Width of the third band of the optical superlattice −1.5 cos 4x − 1.5 cos 6x − 1.5 cos 10x

An atom on the infinite line has H = −d²/dx² + V with V = −1.5 cos 4x − 1.5 cos 6x − 1.5 cos 10x, of period π, in recoil units. Bound the width of band 3, counting the lowest as 1.

Bounds are rounded outwards (lower ones down, upper ones up). Percentages, and bounds on the width for this V, come from the printed numbers.

V is even, so by Floquet theory gap n lies between the levels aₙ and bₙ that grow out of cos nx and sin nx. Band 3 runs from max(a₂, b₂) to min(a₃, b₃), and bounding all four as below shows that these are b₂ and a₃. Adding the amplitudes gives V ≥ v = −4.5.

b₂ is the lowest level among sin 2x, sin 4x, sin 6x, …, where
V sin 2x = 0.75 sin 2x + 0.75 sin 4x − 0.75 sin 6x − 0.75 sin 12x
V sin 4x = 0.75 sin 2x + 0.75 sin 6x − 0.75 sin 8x − 0.75 sin 10x − 0.75 sin 14x
V sin 6x = −0.75 sin 2x + 0.75 sin 4x − 0.75 sin 10x − 0.75 sin 12x − 0.75 sin 16x
Twice the mean of f(H − E)g, for f and g up to sin 6x, is the matrix

  [4.75 − E, 0.75, −0.75]
  [0.75, 16 − E, 0.75]
  [−0.75, 0.75, 36 − E]

At E = 4.68 its pivots in Gaussian elimination (exact in sign) are 0.0700, 3.28 and −0.218. As one is negative, min–max gives b₂ < 4.68. On the omitted waves H − E ≥ q² + v − E, where q ≥ 8 is the wave number. So the Schur complement is at least the matrix minus Σ uuᵀ/(q² + v − E), with u each wave's column of couplings. For the lower bound take E = 4.675:

omitted | u | denominator
sin 8x | (0, −0.75, 0) | 64 − 4.5 − 4.675 = 54.825
sin 10x | (0, −0.75, −0.75) | 100 − 4.5 − 4.675 = 90.825
sin 12x | (−0.75, 0, −0.75) | 144 − 4.5 − 4.675 = 134.825
sin 14x | (0, −0.75, 0) | 196 − 4.5 − 4.675 = 186.825
sin 16x | (0, 0, −0.75) | 256 − 4.5 − 4.675 = 246.825

The entries that change are
(1, 1): 0.075 − 0.5625/134.825 ≈ 0.070828
(1, 3): −0.75 − 0.5625/134.825 ≈ −0.754172
(2, 2): 11.325 − 0.5625/54.825 − 0.5625/90.825 − 0.5625/186.825 ≈ 11.305536
(2, 3): 0.75 − 0.5625/90.825 ≈ 0.743807
(3, 3): 31.325 − 0.5625/90.825 − 0.5625/134.825 − 0.5625/246.825 ≈ 31.312356

The pivots become 0.0708, 3.36 and 0.626. As none is negative, b₂ ≥ 4.675.

a₃ is the second level among cos x, cos 3x, cos 5x, …, where
V cos x = −0.75 cos 3x − 1.5 cos 5x − 0.75 cos 7x − 0.75 cos 9x − 0.75 cos 11x
V cos 3x = −0.75 cos x − 0.75 cos 3x − 1.5 cos 7x − 0.75 cos 9x − 0.75 cos 13x
V cos 5x = −1.5 cos x − 0.75 cos 5x − 0.75 cos 9x − 0.75 cos 11x − 0.75 cos 15x
Up to cos 5x the matrix is

  [1 − E, −0.75, −1.5]
  [−0.75, 8.25 − E, 0]
  [−1.5, 0, 24.25 − E]

At E = 8.326 its pivots are −7.33, 0.000781 and −14.0. As two are negative, a₃ < 8.326. For the lower bound take E = 8.26:

omitted | u | denominator
cos 7x | (−0.75, −1.5, 0) | 49 − 4.5 − 8.26 = 36.24
cos 9x | (−0.75, −0.75, −0.75) | 81 − 4.5 − 8.26 = 68.24
cos 11x | (−0.75, 0, −0.75) | 121 − 4.5 − 8.26 = 108.24
cos 13x | (0, −0.75, 0) | 169 − 4.5 − 8.26 = 156.24
cos 15x | (0, 0, −0.75) | 225 − 4.5 − 8.26 = 212.24

The entries that change are
(1, 1): −7.26 − 0.5625/36.24 − 0.5625/68.24 − 0.5625/108.24 ≈ −7.2889613
(1, 2): −0.75 − 1.125/36.24 − 0.5625/68.24 ≈ −0.7892860
(1, 3): −1.5 − 0.5625/68.24 − 0.5625/108.24 ≈ −1.5134398
(2, 2): −0.01 − 2.25/36.24 − 0.5625/68.24 − 0.5625/156.24 ≈ −0.0839293
(2, 3): 0 − 0.5625/68.24 ≈ −0.0082430
(3, 3): 15.99 − 0.5625/68.24 − 0.5625/108.24 − 0.5625/212.24 ≈ 15.9739099

The pivots become −7.29, 0.00154 and 0.544. As only one is negative, a₃ ≥ 8.26.

So 3.58 ≤ a₃ − b₂ ≤ 3.651. With other numbers of waves in each sector:

waves | b₂ | a₃ | uncertainty/width | time
2 | [4.672, 4.701] | [8.259, 8.327] | 2.7% | 2 ms
3 | [4.6754, 4.6799] | [8.260, 8.326] | 2.0% | 2 ms
4 | [4.6754, 4.6799] | [8.265, 8.277] | 0.46% | 2 ms
5 | [4.6754, 4.6799] | [8.2662, 8.2702] | 0.24% | 2 ms
6 | [4.675570, 4.675588] | [8.2662, 8.2702] | 0.11% | 2 ms
7 | [4.6755708, 4.6755731] | [8.2663394, 8.2663429] | 0.00016% | 2 ms

The width therefore lies in [3.5907663, 3.5907721], about 72% of the free value 9 − 4.

A band's Wannier function is centred on x = 0 if its two edges have the same parity, and on π/2 otherwise (Kohn, Zak). Certified with up to 24 waves, and rounded outwards:

band | bottom | top | centre
1 | a₀ ≥ −0.119 | a₁ ≤ 0.797 | 0
2 | b₁ ≥ 0.911 | a₂ ≤ 3.146 | π/2
3 | b₂ ≥ 4.675 | a₃ ≤ 8.267 | π/2
4 | b₃ ≥ 9.803 | b₄ ≤ 16.005 | 0
5 | a₄ ≥ 16.075 | a₅ ≤ 24.330 | 0

Changing one amplitude:

amplitude of cos 10x | width of band 3
1.5 | [3.66, 3.67]
0 | [3.63, 3.64]
−0.75 | [3.61, 3.62]
−1.5 | [3.59, 3.60]
−3 | [3.54, 3.55]
−4.5 | [3.48, 3.49]